Density-matrix conditions for a 12-site piece of the triangular lattice in the Hubbard model

The sites, with one orbital each, lie on a triangular grid:

   1
 2   3   4       5   6
       7   8   9  10
    11  12

The 18 nearest-neighbour bonds are 1–2–3–4, 5–6, 7–8–9–10, 11–12, 1–3, 3–7, 4–7, 4–8, 5–9, 5–10, 6–10, 7–11, 7–12 and 8–12. The Hamiltonian is H = −t Σ hᵢⱼ + U Σ nᵢ↑nᵢ↓, where hᵢⱼ = Σσ (c†ᵢσ cⱼσ + h.c.) hops along a bond. Here t = 1 and U = 6, so energies are in units of t.

We bound E₀, the lowest energy of this finite lattice model with 12 electrons and any spin, by minimizing ⟨H⟩ under conditions that every two-electron density matrix obeys. The dual solutions are verified in interval arithmetic.

Bounds are rounded outwards (lower ones down, upper ones up, after a tiny safety margin that can shift even round values). Gaps, gains and their percentages come from the printed numbers.

The one-electron levels are −3.398, −2.587, −1.928, −0.755, −0.314, 0.470, 1 (twice), 1.203, 1.426, 1.681 and 2.202, so 12 free electrons close a shell below a gap of 0.530. The best determinant found, which breaks spin symmetry with |n↑ − n↓| up to 0.94, gives E₀ ≤ −4.495 and a Lanczos vector of spin 0 over 853,776 determinants gives E₀ ≤ −5.694, a correlation energy of 1.199.

Averaged over spin rotations and the four permutations of the sites that preserve H, the one- and two-electron density matrices have 2967 distinct entries, which fix ⟨H⟩ and are tied by ⟨Σnᵢ⟩ = 12 and ⟨c†c(Σnᵢ − 12)⟩ = 0. Condition D asks for ⟨A†A⟩ ≥ 0 for every combination A of products cc, which gives blocks of 78 singlet and 66 triplet pairs. Alone, it lets all 66 electron pairs take the ground state of two electrons with the one-body terms divided by 11. That energy is at least −0.5516 for a singlet and −0.5441 for a triplet, so E₀ ≥ 66×(−0.5516) = −36.4056. This puts 9.63 electrons in one orbital.

Q does the same for c†c†, and G for c†c less a constant, with 144 charge and 144 spin operators. T1 and T2 ask for ⟨A†A + AA†⟩ ≥ 0 with A made of ccc or of c†cc, in which three-electron terms cancel. Here their terms lie on at most two sites or on one of the 27 connected triples. Symmetry splits the blocks further.

conditions | largest block | seconds | E₀ ≥ | gap/correlation energy
DQ | 57 | 8.8 | −10.478 | 399%
DG | 102 | 14 | −7.205 | 126%
DQG | 102 | 14 | −6.937 | 104%
DQG + T1 | 135 | 15 | −6.463 | 64%
DQG + T2 terms within a bond | 102 | 14 | −6.834 | 95%
DQG + T2 terms on any two sites | 286 | 24 | −6.438 | 62%
DQG + T1 + T2 | 415 | 54 | −6.101 | 34%

The optima found violate the missing conditions by these lowest eigenvalues, for A with a unit vector of coefficients over distinct products of spin orbitals.

optimum | Q (singlet, triplet) | G (charge, spin) | T1 (spin ½, 3/2) | T2 (spin ½, 3/2)
D | −4.8, −4.8 | −21, −48 | −3.9, −3.0 | −25, −25
DQ | imposed | −0.69, −0.89 | −0.16, −0.081 | −0.91, −0.90
DG | −0.090, −0.027 | imposed | −0.10, −0.049 | −0.13, −0.068
DQG | imposed | imposed | −0.10, −0.059 | −0.12, −0.086
DQG + T1 | imposed | imposed | imposed | −0.051, −0.058

A most violated T2 operator at the DQG optimum has 0.2%, 67.3% and 32.5% of its weight on one, two and three sites. Of the 0.836 that T1 and T2 gain together, T1 alone brings 57% and T2 within bonds 12%. Taking one block out of DQG lowers its unrounded bound by 0.506 for G's spin block, 0.231 for Q's singlets, 0.188 for D's singlets, 0.112 for G's charge block and 0.006 for Q's triplets, and by under 0.001 for D's triplets. Some of the uncertified optimal moments compare with the symmetry-averaged trial state's as follows.

moment | DQ | DQG | all five | trial state
⟨n₁⟩ | 0.991 | 0.994 | 0.986 | 0.976
⟨n₃⟩ | 0.990 | 0.989 | 0.993 | 1.006
⟨n₄⟩ | 1.003 | 1.005 | 1.002 | 1.011
⟨n₅⟩ | 0.996 | 1.004 | 1.023 | 1.026
⟨n₆⟩ | 1.010 | 1.004 | 0.986 | 0.975
⟨n₁↑n₁↓⟩ | 0.028 | 0.053 | 0.052 | 0.045
⟨n₃↑n₃↓⟩ | 0.044 | 0.068 | 0.086 | 0.086
⟨n₄↑n₄↓⟩ | 0.044 | 0.069 | 0.075 | 0.075
⟨n₅↑n₅↓⟩ | 0.033 | 0.058 | 0.068 | 0.063
⟨n₆↑n₆↓⟩ | 0.038 | 0.048 | 0.044 | 0.038
⟨h₁₂⟩ | 1.172 | 0.858 | 0.886 | 1.109
⟨h₁₃⟩ | 0.622 | 0.588 | 0.516 | 0.337
⟨h₃₄⟩ | 0.824 | 0.688 | 0.705 | 0.716
⟨h₃₇⟩ | 0.754 | 0.657 | 0.731 | 0.794
⟨h₄₇⟩ | 0.780 | 0.622 | 0.505 | 0.238
⟨S₁·S₂⟩ | −1.351 | −0.411 | −0.431 | −0.642
⟨S₁·S₃⟩ | −0.405 | −0.161 | −0.110 | −0.007
⟨S₃·S₄⟩ | −0.534 | −0.197 | −0.231 | −0.299
⟨S₃·S₇⟩ | −0.432 | −0.175 | −0.240 | −0.347
natural occupation 5 | 1.773 | 1.489 | 1.430 | 1.437
natural occupation 6 | 0.931 | 0.898 | 0.921 | 1.000
natural occupation 7 | 0.687 | 0.775 | 0.888 | 0.980
natural occupation 8 | 0.405 | 0.565 | 0.543 | 0.504

As U varies, the first three rungs give these lower bounds.

U | best determinant | trial spin | E₀ ≤ | DQ | DG | DQG | last gap/correlation energy
−4 | −31.109 | 0 | −32.800 | −264.001 | −33.704 | −33.342 | 32%
1 | −13.861 | 0 | −14.037 | −14.678 | −14.143 | −14.095 | 33%
2 | −10.819 | 0 | −11.457 | −13.288 | −11.987 | −11.809 | 55%
4 | −6.274 | 0 | −7.826 | −11.604 | −9.083 | −8.822 | 64%
8 | −3.432 | 0 | −4.473 | −9.627 | −5.915 | −5.673 | 115%
16 | −1.740 | 0 | −2.378 | −7.469 | −3.343 | −3.213 | 131%